Ground-state bootstrap of coupled anharmonic modes

On the whole of ℝ⁴, with ħ = 1, H = ½(p_x² + p_y² + p_z² + p_w²) + V and
  V = 2x² + 0.5x⁴ − y² + 0.5y⁴ + 0.5z⁴ + 0.5w² + w⁴ − 0.1yw² + 0.1zw³ + 2xyw + zw.
Bound the ground energy E₀ on both sides.

Bounds, including derived ones, are rounded outwards (lower ones down, upper ones up). Widths and growth factors come from the printed numbers.

The ground state is invariant under (x, z, w) → (−x, −z, −w). The partial derivatives of V are
  V_x = 2x³ + 2yw + 4x
  V_y = 2y³ + 2xw − 0.1w² − 2y
  V_z = 2z³ + 0.1w³ + w
  V_w = 0.3zw² + 4w³ + 2xy − 0.2yw + z + w
Stationarity, ⟨[H, O]⟩ = 0, gives
  O = xp_x: ⟨p_x²⟩ = 2⟨x⁴⟩ + 2⟨xyw⟩ + 4⟨x²⟩
  O = yp_y: ⟨p_y²⟩ = 2⟨y⁴⟩ + 2⟨xyw⟩ − 0.1⟨yw²⟩ − 2⟨y²⟩
  O = zp_z: ⟨p_z²⟩ = 2⟨z⁴⟩ + 0.1⟨zw³⟩ + ⟨zw⟩
  O = wp_w: ⟨p_w²⟩ = 0.3⟨zw³⟩ + 4⟨w⁴⟩ + 2⟨xyw⟩ − 0.2⟨yw²⟩ + ⟨zw⟩ + ⟨w²⟩
  O = p_y: 2⟨y³⟩ + 2⟨xw⟩ − 0.1⟨w²⟩ − 2⟨y⟩ = 0
  O = xp_z − zp_x: −2⟨x³z⟩ + 2⟨xz³⟩ + 0.1⟨xw³⟩ − 2⟨yzw⟩ − 4⟨xz⟩ + ⟨xw⟩ = 0
So E₀ = ⟨ε⟩, with ε = 1.5x⁴ + 1.5y⁴ + 1.5z⁴ + 0.3zw³ + 3w⁴ + 5xyw − 0.25yw² + 4x² − 2y² + 2zw + w².

Every state has ⟨O†O⟩ ≥ 0, and the ground state also has ⟨O†[H, O]⟩ ≥ 0, as O cannot lower its energy. For O = ∂_x + W, with a polynomial W, these are ⟨P⟩ ≥ 0 and ⟨N⟩ ≥ 0, where
  P = xV_x + W² − W_x, N = ½V_xx − 2WV_x + 0.5|∇W|², and likewise in the other variables.

From below:
  O = ∂_x + 2x − 0.1yz + 0.5yw: P₁ = 2x⁴ + 0.01y²z² − 0.1y²zw + 0.25y²w² − 0.4xyz + 4xyw + 8x² − 2
  O = ∂_y + 0.5y + 0.5xw − 0.2w²: P₂ = 0.25x²w² − 0.2xw³ + 2y⁴ + 0.04w⁴ + 2.5xyw − 0.3yw² − 1.75y² − 0.5
  O = ∂_z + z + 0.4w − 0.1xy: P₃ = 0.01x²y² + 2z⁴ + 0.1zw³ − 0.2xyz − 0.08xyw + z² + 1.8zw + 0.16w² − 1
  O = ∂_w + 0.4z + 1.5w + 0.5xy: P₄ = 0.25x²y² + 0.3zw³ + 4w⁴ + 0.4xyz + 3.5xyw − 0.2yw² + 0.16z² + 2.2zw + 3.25w² − 1.5
  ε − 0.5P₁ − 0.5P₂ − 0.5P₃ − 0.5P₄ = 0.5x⁴ − 0.13x²y² − 0.125x²w² + 0.1xw³ + 0.5y⁴ − 0.005y²z² + 0.05y²zw − 0.125y²w² + 0.5z⁴ + 0.1zw³ + 0.98w⁴ + 0.1xyz + 0.04xyw − 1.125y² − 0.58z² − 0.705w² + 2.5
This equals 1.34 + Σ vᵀGv, where the positive pivots of G's Gaussian elimination show that it is a sum of squares:
  v = (w², zw, z², y², xw, x², 1), G = [0.98, 0.05, −0.02, −0.0625, 0.05, −0.1, −0.3685; 0.05, 0.04, 0, 0.025, 0, 0, −0.039; −0.02, 0, 0.5, −0.0025, 0, 0, −0.326; −0.0625, 0.025, −0.0025, 0.5, 0, −0.089, −0.5625; 0.05, 0, 0, 0, 0.075, 0, 0; −0.1, 0, 0, −0.089, 0, 0.5, 0; −0.3685, −0.039, −0.326, −0.5625, 0, 0, 1.16], pivots ≈ 0.98, 0.037, 0.50, 0.47, 0.072, 0.47, 0.033
  v = (xy, w, z), G = [0.048, 0.02, 0.05; 0.02, 0.032, 0.039; 0.05, 0.039, 0.072], pivots ≈ 0.048, 0.024, 0.0060
Hence E₀ ≥ 1.34.

From above:
  O = ∂_x + 2.8x: N₅ = −11.2x⁴ − 11.2xyw − 19.4x² + 5.92
  O = ∂_y + 2.8y: N₆ = −11.2y⁴ − 11.2xyw + 0.56yw² + 14.2y² + 2.92
  O = ∂_z + 2.3z + 0.1w: N₇ = −9.2z⁴ − 0.4z³w − 0.46zw³ − 0.02w⁴ + 3z² − 4.6zw − 0.2w² + 2.65
  O = ∂_w + 0.1z + 3.4w: N₈ = −0.06z²w² − 2.84zw³ − 27.2w⁴ − 0.4xyz − 13.6xyw + 0.04yzw + 1.36yw² − 0.2z² − 6.7zw − 0.8w² − 0.1y + 6.285
  −ε − 0.186N₅ − 0.135N₆ − 0.206N₇ − 0.135N₈ − 0.001V_y = 0.5832x⁴ + 0.012y⁴ + 0.3952z⁴ + 0.0824z³w + 0.0081z²w² + 0.17816zw³ + 0.67612w⁴ + 0.054xyz + 0.4312xyw − 0.002y³ − 0.0054yzw − 0.0092yw² − 0.3916x² − 0.002xw + 0.083y² − 0.591z² − 0.1479zw − 0.8507w² + 0.0155y − 2.889695
This is −3.66 plus a sum of squares, whose exact Gram matrix has size 9.
Hence E₀ ≤ 3.66.

Give weight 1 to x, y, z and w and weight 2 to each momentum. Both conditions, for all O up to a total weight, and stationarity, for products of two such O, form a semidefinite program in the moments. Its least and greatest ⟨H⟩ bound E₀, and its duals are checked exactly. The width between the bounds is relative to the zero-point energy, E₀ − min V ≈ 3.15.

constraints | free moments | lower | upper | width | seconds
⟨V⟩ with position moments only | 37 | −0.7380 | none | — | 0.05
weight 2, without ⟨O†[H, O]⟩ ≥ 0 | 33 | 1.47 | none | — | 0.08
weight 2 (19 operators) | 49 | 1.47 | 3.52 | 0.65 | 0.1
weight 3 (55 operators) | 193 | 2.392 | 2.64 | 0.079 | 5

Trial states give E₀ ≤ 2.482 (Hartree product) and E₀ ≤ 2.418 (20 oscillator states a variable).

With constraints left out at weight 3, each bound's distance from the opposite end of the best interval, [2.392, 2.418], grows by the factor in brackets:

restriction | lower | upper
no O above weight 2 mixes variables | 2.374 (×1.7) | 2.76 (×1.5)
⟨O†O⟩ only without momenta | −0.12 (×98) | 3.28 (×3.6)
⟨O†O⟩ only to weight 2 | 1.47 (×36) | 3.47 (×4.3)
no O of weight 3 acts on y | 1.92 (×19) | 2.79 (×1.6)
no O of weight 3 acts on z | 2.20 (×8.4) | 2.89 (×2.0)

The same constraints bound other means. The further columns are uncertified.

mean of | certified at weight 3 | a loose optimum at weight 2, without ⟨O†[H, O]⟩ ≥ 0 | Hartree product state
y | [−0.37, 0.44] | 0.011 | 0.039
x² | [0.222, 0.242] | 0.2865 | 0.22
y² | [0.51, 0.84] | 1.22 | 0.60
z² | [0.361, 0.403] | 0.60 | 0.36
w² | [0.265, 0.306] | 0.45 | 0.26
x²y² | [0.11, 0.23] | 0.35 | 0.13
zw | [−0.096, −0.053] | −0.21 | 0 within 10⁻⁴
y²w² | [0.13, 0.30] | 0.55 | 0.16
x⁴ | [0.144, 0.169] | 0.08241 | 0.14

The loose optimum has ⟨x⁴⟩/⟨x²⟩² = 1.00, while the true ratio is in [2.45, 3.43]. O = 0.02x + z − 0.57w + 0.18xy + 0.01yz has zero mean, ⟨O[H, O]⟩ ≤ 0.6845 and ⟨O²⟩ ≥ 0.5227, so E₁ − E₀ ≤ 1.310 (diagonalization gives 0.745). The harmonic approximation min V + ½Σω, with min V ≈ −0.738 and ω ≈ 1.29, 1.75, 2.44, 2.71, gives 3.357, which is provably too high.